Shooting with a truncated series for a quartic-plus-sextic potential on the half-line

(a) A particle on the half-line x > 0, with ψ(0) = 0, has H = −d²/dx² + V with V = 9x⁶ − x⁴/2 (ħ²/2m = 1). E₀ is its lowest energy. Enclose E₀ with a few terms of a Taylor series.
(b) As in (a), with V = 9x⁶ − 2x⁴.
(c) As in (a), with V = 9x⁶ − 4x⁴.

(a) Writing ψ = xf(x) makes f a radial function in 3 dimensions, with ∇²f = f″ + 2f′/x and weight x².

Solve (H − E)Pφ = 0 by a series P = Σcₙxⁿ with c₀ = 1, and cut it off, leaving (H − E)Pφ = Rφ. If P > 0 and R ≥ 0, Barta's inequality gives E₀ ≥ E. If R ≤ 0 up to a first zero of P, then Pφ cut off there is a trial state, and E₀ ≤ E.

With E = 6 and φ = e^(−x²), n(n + 1)cₙ = (4n − 8)cₙ₋₂ − 4cₙ₋₄ − (1/2)cₙ₋₆ + 9cₙ₋₈. So c₂ = 0/6 = 0, c₄ = (−4)/20 = −1/5, c₆ = (−16/5 − 1/2)/42 = −37/420 and c₈ = (−74/35 + 4/5 + 9)/72 = 269/2520. Stopping there,
  P = 269x⁸/2520 − 37x⁶/420 − x⁴/5 + 1 = (x² − 2)²(269x⁴/2520 + x²/4 + 1/4) + 4x⁶/45 + 31x⁴/252 > 0
  R = 269x¹⁴/280 − 853x¹²/1008 − 5501x¹⁰/2520 + 2437x⁸/630 = x⁸(x² − 3/2)²(269x²/280 + 4874/2835) + 2873x¹²/9072 + 24589x¹⁰/30240 ≥ 0
so E₀ ≥ 6.

With E = 8 and φ = e^(−2x²), n(n + 1)cₙ = (8n − 12)cₙ₋₂ − 16cₙ₋₄ − (1/2)cₙ₋₆ + 9cₙ₋₈. So c₂ = 4/6 = 2/3, c₄ = (40/3 − 16)/20 = −2/15 and c₆ = (−24/5 − 32/3 − 1/2)/42 = −479/1260. Stopping there,
  P(2) = 1 + 8/3 − 32/15 − 7664/315 < 0
  −R = 479x¹²/140 + 509x¹⁰/504 − 3827x⁸/315 + 565x⁶/63 = x⁶(x² − 1)²(479x²/140 + 2827/360) + 17x⁸/126 + 937x⁶/840 ≥ 0 up to x = 2
so E₀ ≤ 8.

So 6.00 ≤ E₀ ≤ 8.00, a gap of 27% of the zero-point energy (7.38). Numerically (uncertified) E₀ ≈ 7.383. On the same scale the lower bound misses it by 19%, and the upper by 8.4%.

(b) With E = 5 and φ = e^(−2x²), n(n + 1)cₙ = (8n − 9)cₙ₋₂ − 16cₙ₋₄ − 2cₙ₋₆ + 9cₙ₋₈. So c₂ = 7/6 and c₄ = (161/6 − 16)/20 = 13/24. Stopping there,
  P = 13x⁴/24 + 7x²/6 + 1 > 0
  R = 39x¹⁰/8 + 113x⁸/12 − 2x⁶ + 11x⁴/24 = (24/11)x⁴(x² − 11/24)² + 39x¹⁰/8 + 955x⁸/132 ≥ 0
so E₀ ≥ 5.

With E = 6 and φ = e^(−x²), n(n + 1)cₙ = (4n − 8)cₙ₋₂ − 4cₙ₋₄ − 2cₙ₋₆ + 9cₙ₋₈. So c₂ = 0/6 = 0, c₄ = (−4)/20 = −1/5, c₆ = (−16/5 − 2)/42 = −13/105 and c₈ = (−104/35 + 4/5 + 9)/72 = 239/2520. Stopping there,
  P = 239x⁸/2520 − 13x⁶/105 − x⁴/5 + 1 = (x² − 2)²(239x⁴/2520 + x²/4 + 1/4) + x⁶/180 + 43x⁴/252 > 0
  R = 239x¹⁴/280 − 1643x¹²/1260 − 1217x¹⁰/630 + 1238x⁸/315 = x⁸(x² − 2)²(239x²/280 + 139/1260) + 2x⁸(x² − 103/84)² + 2833x⁸/5880 ≥ 0
so E₀ ≥ 6.

With E = 8 and φ = e^(−2x²), n(n + 1)cₙ = (8n − 12)cₙ₋₂ − 16cₙ₋₄ − 2cₙ₋₆ + 9cₙ₋₈. So c₂ = 4/6 = 2/3, c₄ = (40/3 − 16)/20 = −2/15 and c₆ = (−24/5 − 32/3 − 2)/42 = −131/315. Stopping there,
  P(2) = 1 + 8/3 − 32/15 − 8384/315 < 0
  −R = 131x¹²/35 + 116x¹⁰/315 − 814x⁸/63 + 745x⁶/63 = x⁶(x² − 1)²(131x²/35 + 2474/315) + x⁶(139/35 − 43x²/45) ≥ 0 up to x = 2
so E₀ ≤ 8.

With E = 15/2 and φ = e^(−9x²/4), n(n + 1)cₙ = (9n − 12)cₙ₋₂ − (81/4)cₙ₋₄ − 2cₙ₋₆ + 9cₙ₋₈. So c₂ = 6/6 = 1, c₄ = (24 − 81/4)/20 = 3/16, c₆ = (63/8 − 81/4 − 2)/42 = −115/336 and c₈ = (−575/28 − 243/64 − 2 + 9)/72 = −7765/32256. Stopping there,
  P(2) = 1 + 4 + 3 − 460/21 − 7765/126 < 0
  −R = 7765x¹⁴/3584 + 41915x¹²/16128 − 311671x¹⁰/43008 + 17317x⁸/5376 = (7765/3584)x¹⁰(x² − 2/3)² + (88505/16128)x⁸(x² − 3/4)² + 401x¹⁰/18432 + 1651x⁸/12288 ≥ 0 up to x = 2
so E₀ ≤ 15/2 = 7.5.

So 6.00 ≤ E₀ ≤ 7.50, a gap of 21% of the zero-point energy (6.98). Numerically (uncertified) E₀ ≈ 6.969. On the same scale the lower bounds 5.00 and 6.00 miss it by 28% and 14%, and the upper bounds 8.00 and 7.50 by 15% and 7.6%.

(c) With E = 5 and φ = e^(−9x²/4), n(n + 1)cₙ = (9n − 19/2)cₙ₋₂ − (81/4)cₙ₋₄ − 4cₙ₋₆ + 9cₙ₋₈. So c₂ = (17/2)/6 = 17/12 and c₄ = (901/24 − 81/4)/20 = 83/96. Stopping there,
  P = 83x⁴/96 + 17x²/12 + 1 > 0
  R = 249x¹⁰/32 + 223x⁸/24 − 5443x⁶/384 + 1111x⁴/192 = x⁴(x² − 1/2)²(249x²/32 + 1639/96) + 61x⁶/64 + 583x⁴/384 ≥ 0
so E₀ ≥ 5.

With E = 7 and φ = e^(−7x²/4), n(n + 1)cₙ = (7n − 21/2)cₙ₋₂ − (49/4)cₙ₋₄ − 4cₙ₋₆ + 9cₙ₋₈. So c₂ = (7/2)/6 = 7/12, c₄ = (245/24 − 49/4)/20 = −49/480 and c₆ = (−1029/320 − 343/48 − 4)/42 = −13787/40320. Stopping there,
  P(2) = 1 + 7/3 − 49/30 − 13787/630 < 0
  −R = 13787x¹²/4480 − 2263x¹⁰/5040 − 226877x⁸/23040 + 17605x⁶/2304 = x⁶(x² − 1)²(13787x²/4480 + 10673/2880) + 2x⁶(x² − 7/5)² + 4691x⁸/53760 + 97x⁶/6400 ≥ 0 up to x = 2
so E₀ ≤ 7.

So 5.00 ≤ E₀ ≤ 7.00, a gap of 31% of the zero-point energy (6.48). Numerically (uncertified) E₀ ≈ 6.361. On the same scale the lower bound misses it by 21%, and the upper by 9.9%.